Bounds on ground-state correlations in the Kondo–Heisenberg model on the square bilayer at n = 1/3

Spin-½ electrons move on an infinite two-dimensional lattice with sites A and B in each cell. Each site i also has a localized spin ½, labelled i′. Each cell's bonds, with the far end's cell offset in brackets, are of two types:
  α: A–A(1,0), B–B(1,0), A–A(0,1), B–B(0,1)
  β (between the layers): A–B
Each site has five bonds.

  H = Σ_bonds [−t T_ij + J′ S_i′·S_j′] + Σ_sites J_K S_i·S_i′,

with T_ij = Σ_σ (c†_iσ c_jσ + h.c.), n_i = n_i↑ + n_i↓ and S_i the spin at i. Here t = 1, J′ = 0.5 and J_K = 3. There are n = 1/3 electrons per site, or 2/3 per cell, and e is the ground-state energy per site. What can be proved about ⟨S(A00)·S(A00′)⟩ and ⟨d(A00)⟩, with d_i = n_i↑ n_i↓, and about other local means, in any ground state averaged over the translations and point symmetries of H? Sites are named by position, so B10 is site B of cell (1,0).

Bounds and proved ranges are rounded outwards (lower ends down, upper ends up), and a tiny safety margin can shift even round values. Percentages and ratios come from the printed numbers.

Averaging also over spin rotations changes none of the means bounded here. The state's expectation values (moments) have the given density, and obey four more kinds of constraint. Minimizing and maximizing a mean over all symmetric moments that do so is a semidefinite program, whose dual certifies the range.

Positivity: ⟨O†O⟩ ≥ 0 for every O on one bond, and for all linear combinations of the following. Operators are taken from windows: those of radius 0 to 2, counted in bonds, around the site A00 hold 1, 6 and 18 sites. The largest supplies c_i; {b_i, S_i′ c_i}. That of radius 1 supplies S_i; {n_i, n_i², S_i S_i′}; c_i c_i; c†_i c_j; c_i c_j; ñ_i c_j; S_i c_j; c†_i c_j c_j; S_i S_j. Here a pair i, j is a bond; ñ_i = n_i − 1; b_iσ = (2n_i,−σ − 1)c_iσ. Adjoints and all spin components are included, and an index may be primed. These involve 692 moments and give e ≥ −1.891.

Energy: a ground state lies below every trial state. Uncorrelated sites, filled at random so as to minimize just the on-site terms, have energy −0.75. A Fermi sea among frozen local spins (hardly any net spin) gives e ≤ −1.460. Separate strips holding 3/5 of the bonds, in matrix-product states of bond dimension 50, give e ≤ −1.341. So the moments' energy is held below −1.460.

Stationarity: ⟨[H, O]⟩ = 0 for every number-conserving O. A search among O of low degree gave eight independent equations with no new moments, raising the bound to −1.890.

Stability: the state is a ground state of H − μN for some chemical potential μ, so ⟨O†[H − μN, O]⟩ ≥ 0. This is imposed for linear combinations of one-site operators from the window of radius 1. Since μ is unknown, they have to conserve N. For Hermitian O it is the sum rule ⟨[O, [H, O]]⟩ ≥ 0, and with X_ij = Σ_σ (c†_iσ c_jσ + h.c.) n_i,−σ:
  O = n(A00) gives ⟨T(A00,B00)⟩ + 4⟨T(A00,A01)⟩ ≥ 0;
  O = d(A00) gives ⟨X(A00,B00)⟩ + 4⟨X(A00,A01)⟩ ≥ 0;
  O = Sᶻ(A00) gives −2⟨S(A00)·S(A00′)⟩ + 0.25⟨T(A00,B00)⟩ + ⟨T(A00,A01)⟩ ≥ 0.

The table has the proved ranges as constraints are added, and then as some are weakened again.
constraints | ⟨S(A00)·S(A00′)⟩ | ⟨d(A00)⟩ | seconds
single bonds and energy | −0.251 to 0.084 | 0.000 to 0.163 | 0.2
positivity and energy | −0.251 to 0.056 | 0.000 to 0.109 | 4
+ stationarity | −0.251 to 0.042 | 0.000 to 0.088 | 5
+ stability | −0.251 to 0.042 | 0.000 to 0.088 | 5
no energy ceiling | −0.251 to 0.072 | 0.000 to 0.167 | 5
no energy ceiling and no stability | −0.251 to 0.084 | 0.000 to 0.167 | 4
For ⟨S(A00)·S(A00′)⟩, stationarity narrows the range by 4.6%. With no ceiling it is 1.1 times as wide. For ⟨d(A00)⟩, stationarity narrows the range by 19%. With no ceiling it is 1.9 times as wide.

With all constraints, and P_ij = c†_i↑ c†_i↓ c_j↓ c_j↑ + h.c., the proved ranges are these, beside uncertified values.
mean | bonds apart | proved range | best trial state
⟨d(A00)⟩ | 0 | 0.000 to 0.088 | 0.026
⟨T(A00,B00)⟩ | 1 | −0.396 to 0.664 | 0.411
⟨T(A00,A01)⟩ | 1 | 0.095 to 0.543 | 0.443
⟨T(B00,A01)⟩ | 2 | −0.325 to 0.492 | 0.231
⟨S(A00)·S(A00′)⟩ | 0 | −0.251 to 0.042 | −0.019
⟨S(A00′)·S(A01′)⟩ | 1 | −0.403 to 0.144 | −0.250
⟨S(A00′)·S(B00′)⟩ | 1 | −0.742 to 0.250 | −0.250
⟨S(A00)·S(A01)⟩ | 1 | −0.095 to 0.050 | −0.020
⟨S(A00)·S(B00)⟩ | 1 | −0.152 to 0.068 | −0.017
⟨S(B00)·S(A01)⟩ | 2 | −0.209 to 0.205 | −0.004
⟨S(A00)·S(A20)⟩ | 2 | −0.227 to 0.227 | 0.0003
⟨n(A00) n(A01)⟩ | 1 | 0.000 to 0.369 | 0.087
⟨n(A00) n(B00)⟩ | 1 | 0.000 to 0.408 | 0.090
⟨n(A01) n(A10)⟩ | 2 | 0.000 to 0.466 | 0.100
⟨n(B00) n(A01)⟩ | 2 | 0.000 to 0.459 | 0.104
⟨P(A00,B00)⟩ | 1 | −0.167 to 0.174 | 0.021

The sign of the spin correlation is left open for ⟨S(A00)·S(A00′)⟩, ⟨S(A00′)·S(A01′)⟩, ⟨S(A00′)·S(B00′)⟩, ⟨S(A00)·S(A01)⟩, ⟨S(A00)·S(B00)⟩, ⟨S(B00)·S(A01)⟩ and ⟨S(A00)·S(A20)⟩. The energy itself is known to 61% of the 0.710 gained over the uncorrelated sites: −1.890 ≤ e ≤ −1.460.